Bounds on the magnetization curve of the spin-1 Heisenberg antiferromagnet on the ruby lattice with centred hexagons, J = (1/2, 1, 1)

Spins 1 sit on the infinite ruby lattice with centred hexagons. Its 2D cell has seven sites (A, B1 to B6), and B5(0,1) is B5 shifted by (0,1) cells. Each cell's 18 bonds form three symmetry classes:
class 1, J₁ = 1/2: B1–B2, B1–B3, B2–B3, B4–B5, B4–B6, B5–B6 (making triangles)
class 2, J₂ = 1: B1–B4, B1–B5(0,1), B2–B4(1,0), B2–B6(0,1), B3–B5(1,0), B3–B6 (making hexagons)
class 3, J₃ = 1: A–B1, A–B2(−1,0), A–B3(−1,1), A–B4, A–B5(0,1), A–B6(−1,1) (spokes, making six-arm stars)
H = Σ J Sᵢ·Sⱼ − h Σ Sᶻᵢ counts each bond once, with ħ = 1. Bound the ground-state energy per site e at every h ≥ 0, and the field h* at which all spins become polarized.

Decimal bounds and ranges are rounded outwards (lower ends down, upper ends up), the cone's coefficient of sin²θ up and its highest h down. Gaps and the trial energy's size come from the rounded bounds.

Let c₁, c₂, c₃ be the mean of ⟨S·S⟩ over each class, and m that of ⟨Sᶻ⟩, which by site letter is m = (1/7)m(A) + (6/7)m(B). Then e = (3/7)c₁ + (6/7)c₂ + (6/7)c₃ − hm. A piece with total spin T has Tᶻ ≤ T, so any rising line under its levels, plotted against T, is an operator inequality in Tᶻ. Averaged over the piece's symmetry copies, it holds for these means in any state. S₁, S₂, … are a piece's spins as listed, and a sum of spins shares its letter with its quantum number.

The bond B1–B2 has levels −2, −1, 1 at T = 0, 1, 2, so c₁ ≥ max[−2, 2m(B) − 2, 4m(B) − 3].
The bond B1–B4 likewise gives c₂ ≥ max[−2, 2m(B) − 2, 4m(B) − 3].
The bond A–B1 likewise gives c₃ ≥ max[−2, m(A) + m(B) − 2, 2m(A) + 2m(B) − 3].
(a) On the triangle {A, B1, B4}, T = S₁+S₂+S₃ gives S₁·S₂ + S₁·S₃ + S₂·S₃ = (1/2)T(T+1) − 3. Its lowest level for each T is −3, −2, 0, 3 at T = 0, 1, 2, 3, and Tᶻ averages to m(A) + 2m(B). So
  c₂ + 2c₃ ≥ max[−3, m(A) + 2m(B) − 3, 2m(A) + 4m(B) − 4, 3m(A) + 6m(B) − 6].
(b) The triangle {B1, B2, B3} has the levels of (a), and Tᶻ averages to 3m(B). So
  3c₁ ≥ max[−3, 3m(B) − 3, 6m(B) − 4, 9m(B) − 6].
(c) On the braced square {B1, A, B4, B5(0,1)}, K = S₃+S₄, L = S₂+K and T = S₁+L give 2S₁·L + S₂·K = T(T+1) − (1/2)L(L+1) − (1/2)K(K+1) − 3. Its lowest level for each T is −7, −7, −6, 0, 8 at T = 0, 1, 2, 3, 4, and Tᶻ averages to m(A) + 3m(B). So
  4c₂ + 4c₃ ≥ max[−7, m(A) + 3m(B) − 8, 6m(A) + 18m(B) − 18, 8m(A) + 24m(B) − 24].
(d) The braced square {A, B4, B1, B2(−1,0)} has the levels of (c), and Tᶻ averages to m(A) + 3m(B). So
  2c₂ + 6c₃ ≥ max[−7, m(A) + 3m(B) − 8, 6m(A) + 18m(B) − 18, 8m(A) + 24m(B) − 24].

Minimizing e under these, with c₁ ≤ 1, c₂ ≤ 1, c₃ ≤ 1, |m(A)| ≤ 1 and |m(B)| ≤ 1, gives a broken line:
h | optimal c₁, c₂, c₃ | optimal m(A), m(B) | e ≥
0 to 1 | −1, −3/2, −1/4 | 1, 0 | −27/14 − (1/7)h
1 to 3/2 | −2/3, −7/6, −7/12 | 0, 1/3 | −25/14 − (2/7)h
3/2 to 3 | −2/3, −4/3, −1/3 | 1/3, 1/3 | −12/7 − (1/3)h
3 to 9/2 | −1/3, −1, −1/2 | 0, 1/2 | −10/7 − (3/7)h
9/2 to 21/4 | 0, −1/3, −5/6 | −1/3, 2/3 | −1 − (11/21)h
21/4 to 27/5 | 2/5, 1/5, −11/10 | −3/5, 4/5 | −3/5 − (3/5)h
27/5 to 6 | 7/10, 3/5, −6/5 | −7/10, 9/10 | −3/14 − (47/70)h
6 to 153/22 | 7/10, 3/5, −3/10 | 1/5, 9/10 | 39/70 − (4/5)h
153/22 to 129/16 | 10/13, 9/13, −3/13 | 3/13, 12/13 | 66/91 − (75/91)h
above 129/16 | 1, 1, 1 | 1, 1 | 15/7 − h
As e is concave in h, and its slope is at least −1, only the corners need proof, each by a positive combination of the inequalities. For example:
  h = 0: e = (3/7)c₁ + (6/7)(c₂ + c₃) ≥ −3/7 − 3/2 = −27/14
  h = 21/4: e = (3/7)(c₂ − 4m(B)) + (3/28)(c₂ + 2c₃ − m(A) − 2m(B)) + (9/28)(c₂ + 2c₃ − 2m(A) − 4m(B)) + (3/7)(c₁ − 3m(B)) ≥ −9/7 − 9/28 − 9/7 − 6/7 = −15/4
  h = 129/16: e = (9/16)(c₂ − 4m(B)) + (3/112)(c₂ + 2c₃ − 3m(A) − 6m(B)) + (3/7)(c₁ − 3m(B)) + (15/56)(c₂ + 3c₃ − 4m(A) − 12m(B)) ≥ −27/16 − 9/56 − 6/7 − 45/14 = −663/112

Trial states give upper bounds. In the cone state the spins have azimuth 0° at A, 105° at B1, 225° at B2, 345° at B3, 255° at B4, 15° at B5, 135° at B6, advancing by 120° and 240° per cell along the axes, and one polar angle θ. So e ≤ −1.1784 sin²θ + (15/7) cos²θ − h cos θ, which is least at cos θ ≈ 0.1505 h, up to 1.
State 1 has A down and the rest up: c₁ = 1, c₂ = 1, c₃ = −1 and m = 5/7, so e ≤ 3/7 − (5/7)h.
State 2 has all spins up: c₁ = 1, c₂ = 1, c₃ = 1 and m = 1, so e ≤ 15/7 − h.

The pieces are added one at a time below. Gaps are relative to 1.178, the size of the trial energy at h = 0. The last column is what the inequalities allow once e is at most the trial energy, before that is rounded.
h | e ≥ from bonds | with (a) | with (b) | with (c) | with (d) | e ≤ | gap | m over its saturated value
0 | −4.286 | −3.000 | −2.572 | −1.929 | −1.929 | −1.178 (cone) | 64% | ≤ 0.49
2 | −4.286 | −3.000 | −2.572 | −2.381 | −2.381 | −1.479 (cone) | 77% | ≤ 0.70
4 | −4.429 | −3.429 | −3.143 | −3.143 | −3.143 | −2.428 (state 1) | 61% | 0.12 to 0.86
6 | −5.143 | −4.286 | −4.286 | −4.286 | −4.243 | −3.888 (cone) | 30% | 0.39 to 0.99
8 | −6.429 | −6.000 | −6.000 | −6.000 | −5.869 | −5.857 (state 2) | 1.0% | 0.81 to 1.00

Above h = 129/16 the lower bound equals the polarized state's energy, so h* ≤ 129/16. The cone is lower than that state up to h = 6.642. Small tilts εu, with u = 5, −1, 1, 1, −1, −1, 1 on A, B1, B2, B3, B4, B5, B6 and reversed with each step along the first axis, do better. As Σ(uᵢ − uⱼ)² is 16, 0 and 216 by class, they change a cell's energy by ε²/2 times hΣSᵢuᵢ² − ΣJSᵢSⱼ(uᵢ − uⱼ)² = 31h − 224, which is negative for h < 224/31. So 7.225 ≤ h* ≤ 8.063.